Slowest relaxation of a stirred mixture of 3 species

N particles react by
2A ⇌ A + B, k = 6 forward, 3 back
2A ⇌ A + C, k = 9 forward, 3 back
2A ⇌ 2B, k = 4 forward, 1 back
A + B ⇌ A + C, k = 9 forward, 6 back
A + B ⇌ B + C, k = 9 forward, 3 back
at rates k·nn′/N, or k·n(n − 1)/N for like reactants. Bound the master equation's least nonzero decay rate Δ, over all compositions, as N → ∞.

All bounds are rounded outwards (lower ones down, upper ones up). The percentage width comes from the printed bounds.

Write dp/dt = −Hp/N. Detailed balance holds at A:B:C = 1:2:3, so H is similar to a sum of positive terms hᵢⱼ, one for each pair of particles. Two particles: H = [[38,−3,−3,−2,0], [−12,21,−6,0,−3], [−18,−9,9,0,0], [−8,0,0,2,0], [0,−9,0,0,3]] on AA,AB,AC,BB,BC; and H = 0 on any other pair. So a pair term has norm at most 41.141.

Upper bounds. The fractions obey a′ = −23a² − 6ab + 3ac + 2b² + 3bc, b′ = 14a² − 12ab + 6ac − 2b², c′ = 9a² + 18ab − 9ac − 3bc. Near an equilibrium, linear observables are eigenfunctions up to an error of order 1/√N, so each nonzero eigenvalue x of the linearized dynamics is at least Δ. Among the species present, its matrix is minus the Jacobian. For absent species it is instead minus the rate matrix of one such particle in that background, which counts as lost when a reaction leaves two of them. For example, by composition A:B:C,
0:0:1 has [[9,0,0], [0,3,0], [0,0,0]], x(x − 3)(x − 9) = 0, so Δ ≤ 3.
1:2:3 has [[49,−11,−9], [−22,20,−6], [−27,−9,15]]/6, x(x² − 14x + 41) = 0, so Δ ≤ 7 − 2√2 ≤ 4.172.

Lower bounds. H² sums products of pair terms that coincide (≥ 0), share one particle (T) or are disjoint (R ≥ 0). If T + tR ≥ κH for n particles and some fixed t, averaging over the n-subsets of N particles gives T + tR(n − 3)/(N − 3) ≥ κH(N − 2)/(n − 2). For large N the left side is at most H², so Δ ≥ κ/(n − 2). For n = 3, κ is the least generalized eigenvalue away from the zero mode. On the class of connected states on which H acts:
AAA,AAB,AAC,ABB,ABC,ACC,BBB,BBC,BCC: H = [[114,−6,−6,−2,0,0,0,0,0], [−36,80,−12,−6,−6,0,−6,0,0], [−54,−18,56,0,−3,−6,0,−2,0], [−24,−12,0,44,−6,0,0,−6,0], [0,−36,−12,−18,33,−12,0,0,−6], [0,0,−18,0,−9,18,0,0,0], [0,−8,0,0,0,0,6,0,0], [0,0,−8,−18,0,0,0,8,0], [0,0,0,0,−9,0,0,0,6]], T = [[8934,−732,−702,−200,57,36,36,24,0], [−4392,4502,−1056,−288,−411,144,−276,42,36], [−6318,−1584,1908,270,18,−162,108,−48,0], [−2400,−576,360,1136,−246,72,0,−168,36], [2052,−2466,72,−738,828,−252,108,54,−90], [972,648,−486,162,−189,162,0,0,0], [288,−368,96,0,24,0,24,0,0], [864,252,−192,−504,54,0,0,96,0], [0,324,0,162,−135,0,0,0,18]], κ = −4.285
That proves nothing.

Lower bounds on Δ as n grows. Knabe's version uses only the n-particle gap ε and the pair term's norm, and the other columns are κ/(n − 2):
n | largest matrix | gap ε of H ≥ | Knabe (ε − 41.141)/(n − 2) | t = 0 | t = 1 | t = 100 | seconds
3 | 9 | 5.018 | none | fails (≈ −4.3) | fails (≈ −4.3) | fails (≈ −4.3) | 0.02
4 | 14 | 7.719 | none | fails (≈ −2.7) | fails (≈ −2.4) | 0.105 | 0.02
5 | 20 | 10.12 | none | fails (≈ −1.8) | fails (≈ −1.4) | 0.997 | 0.03
7 | 35 | 14.78 | none | fails (≈ −0.97) | fails (≈ −0.32) | 2.11 | 0.02
10 | 65 | 22.53 | none | fails (≈ −0.36) | 0.641 | 2.80 | 0.04
15 | 135 | 37.68 | none | 0.0799 | 1.65 | 2.972 | 0.09
25 | 350 | 68.59 | 1.19 | 0.409 | 2.41 | 2.988 | 0.9

So 2.988 ≤ Δ ≤ 3, a width of 0.40% of the upper bound. A worst state (uncertified) at n = 25, t = 100 has mean composition ≈0:4:96%, against 0:0:100% for the best equilibrium above.